Temple's bound by hand for the lowest S level of charges −3, −1, +10 with masses 5, 1, 45

Particles 1, 2 and 3 have charges −3, −1, +10 and masses 5, 1, 45, and move in continuous space. With ħ = 1,
H = p₁²/10 + p₂²/2 + p₃²/90 − 30/r₁ − 10/r₂ + 3/r₁₂,
where r₁ and r₂ are measured from particle 3 and p₃ = −p₁ − p₂.
The S sector has L = 0 and even parity. Its continuum starts at E∞ = −2025, the 1s energy of the pair (1, 3), whose reduced mass is 4.5. Enclose its lowest level E₁ with a single exponential, relative to the binding energy B = E∞ − E₁.

Bounds are rounded outwards (lower ones down, upper ones up). Gaps and the final percentages come from the printed numbers.

Removing the recoil. Particle 3's kinetic energy and a share of particle 1's attraction form a hydrogenic problem, so p₃²/90 − 3/r₁ ≥ −45 × 3²/2. That leaves an atom with a fixed centre:
H ≥ H′ = p₁²/10 + p₂²/2 − 27/r₁ − 10/r₂ + 3/r₁₂ − 202.5

The next level. Removing the positive term 3/r₁₂ lowers the first levels to −2075 (1s1s), −2037.5 (1s2s) and −2030.555… (1s3s). On 1s1s and 1s2s, r₁₂ has the matrix D ≈ [0.15054, −0.055757; −0.055757, 0.60014], and by Cauchy–Schwarz 1/r₁₂ is at least the operator that is D⁻¹ on them and 0 elsewhere (Bazley's projection). Adding 3D⁻¹ to their energies gives [−2054.362, 1.917; 1.917, −2032.323], with eigenvalues −2054.53 and −2032.16. 1s3s and the higher states stay put, so, rounding down, E₂ ≥ −2032.2. With no level in between, (H − E₁)(H + 2032.2) ≥ 0, which is Temple's E₁ ≥ ⟨H⟩ − σ²/(−2032.2 − ⟨H⟩) for a state with ⟨H⟩ < −2032.2 and variance σ².

An uncorrelated function. Take φ = exp(−135r₁ − 6.5r₂), with θᵢ the angle at particle i:
Hφ/φ ≈ −2046.5944 − 151/(45r₂) + 3/r₁₂ − 19.5 cos θ₃.
Here ⟨1/r₂⟩ = 6.5, ⟨1/r₁₂⟩ ≈ 6.4732 and ⟨cos θ₃⟩ = 0, so ⟨H⟩ ≈ −2046.5944 − 21.8111 + 19.4196 = −2048.9859, which rounds up to −2048.98. Also ⟨1/r₁₂²⟩ ≈ 82.696, ⟨1/r₂²⟩ = 84.5, ⟨1/(r₂r₁₂)⟩ ≈ 78.767, ⟨cos² θ₃⟩ = 1/3 and ⟨cos θ₃/r₁₂⟩ ≈ 0.27178. The covariances of 1/r₂, 1/r₁₂ and cos θ₃ are
[42.25, 36.69, 0; 36.69, 40.79, 0.2718; 0, 0.2718, 0.3333].
Weighted by the coefficients in Hφ/φ, the diagonal gives 475.72 + 367.11 + 126.74 and the cross terms −770.49, so σ² ≈ 199.1. Subtracting 199.1/16.78 gives −2060.85 ≤ E₁ ≤ −2048.98.

A correlated function. Take φ = exp(−135r₁ − 6r₂ − 0.45r₁₂):
Hφ/φ ≈ −2043.522 − 58/(15r₂) + 3.54/r₁₂ − 12.15 cos θ₁ − 2.7 cos θ₂ − 18 cos θ₃.
Here ⟨1/r₂⟩ ≈ 6.4482, ⟨1/r₁₂⟩ ≈ 6.4256, ⟨cos θ₁⟩ ≈ 0.044264, ⟨cos θ₂⟩ ≈ 0.99594 and ⟨cos θ₃⟩ ≈ 0.0033198, so ⟨H⟩ ≈ −2043.522 − 24.933 + 22.747 − 0.538 − 2.689 − 0.060 = −2048.995, which rounds up to −2048.99. The covariances of 1/r₂, 1/r₁₂, cos θ₁, cos θ₂ and cos θ₃ are
[41.502, 36.168, 0.26791, −0.085854, −2.8618e-4; 36.168, 40.283, −0.0037262, −0.083840, 0.26791; 0.26791, −0.0037262, 0.33296, −6.2104e-4, −0.33100; −0.085854, −0.083840, −6.2104e-4, 6.0647e-4, −6.3595e-4; −2.8618e-4, 0.26791, −0.33100, −6.3595e-4, 0.33337].
Weighted by the coefficients in Hφ/φ, the diagonal gives 620.5 + 504.8 + 49.2 + 0.004 + 108.0 and the cross terms −1143.9, so σ² ≈ 138.6. Subtracting 138.6/16.79 gives −2057.25 ≤ E₁ ≤ −2048.99.

For scale, a separate calculation with 111 Hylleraas terms gives −2049.1089 ≤ E₁ ≤ −2049.1070, whose upper end gives B ≈ 24.1. These are several choices of exp(−αr₁ − βr₂ + γr₁₂), some tuned on a coarse grid:
choice | α, β, γ | E₁ ≤ | σ² | E₁ ≥ | gap/B
hydrogenic | 135, 9.7826…, 0 | −2044.82 | 993 | −2123.6 | 3.3
tuned for ⟨H⟩ at γ = 0 | 135, 7, 0 | −2049.05 | 209.6 | −2061.49 | 0.52
tuned for Temple at γ = 0 | 135, 6.5, 0 | −2048.98 | 199.1 | −2060.85 | 0.49
tuned for ⟨H⟩ | 135, 7, 0 | −2049.05 | 209.6 | −2061.49 | 0.52
tuned for Temple | 135, 6, −0.45 | −2048.99 | 138.6 | −2057.25 | 0.34
exact cusps | 135, 9.7826…, 2.5 | −2047.92 | 3100 | −2246 | 8.2

One more term, ψ = (1 + t f) exp(−135r₁ − 6r₂ − 0.45r₁₂), with t chosen for the lower bound:
f | t | E₁ ≤ | σ² | E₁ ≥ | gap/B
r₁r₂ cos θ₃ | 0.51 | −2048.99 | 132.9 | −2056.91 | 0.33
r₂² | 6.3 | −2045.65 | 123.1 | −2054.81 | 0.38
The table leaves out f = r₁₂, r₁₂², (r₁ − r₂)², r₁r₂, r₁, r₂ and (r₁₂ − r₂), each of which removes under 3% of the lower bound's error. For f = r₂², in Lehmann's form, E₁ ≥ −2032.2 + ‖(H + 2032.2)ψ‖²/⟨ψ|H + 2032.2|ψ⟩ ≈ −2032.2 − (420.6 + 37.15t + 2.085t²)/(16.79 + 2.219t + 0.04675t²), which at t = 6.3 is at least −2054.81.

Measured from −2049.1070, that function's upper bound is 14% of B higher and its lower bound 24% lower, against 110% without repulsion. Bazley's small matrix itself gives E₁ ≥ −2054.6, which is 23% lower, and so beats every Temple bound from these one- and two-term functions.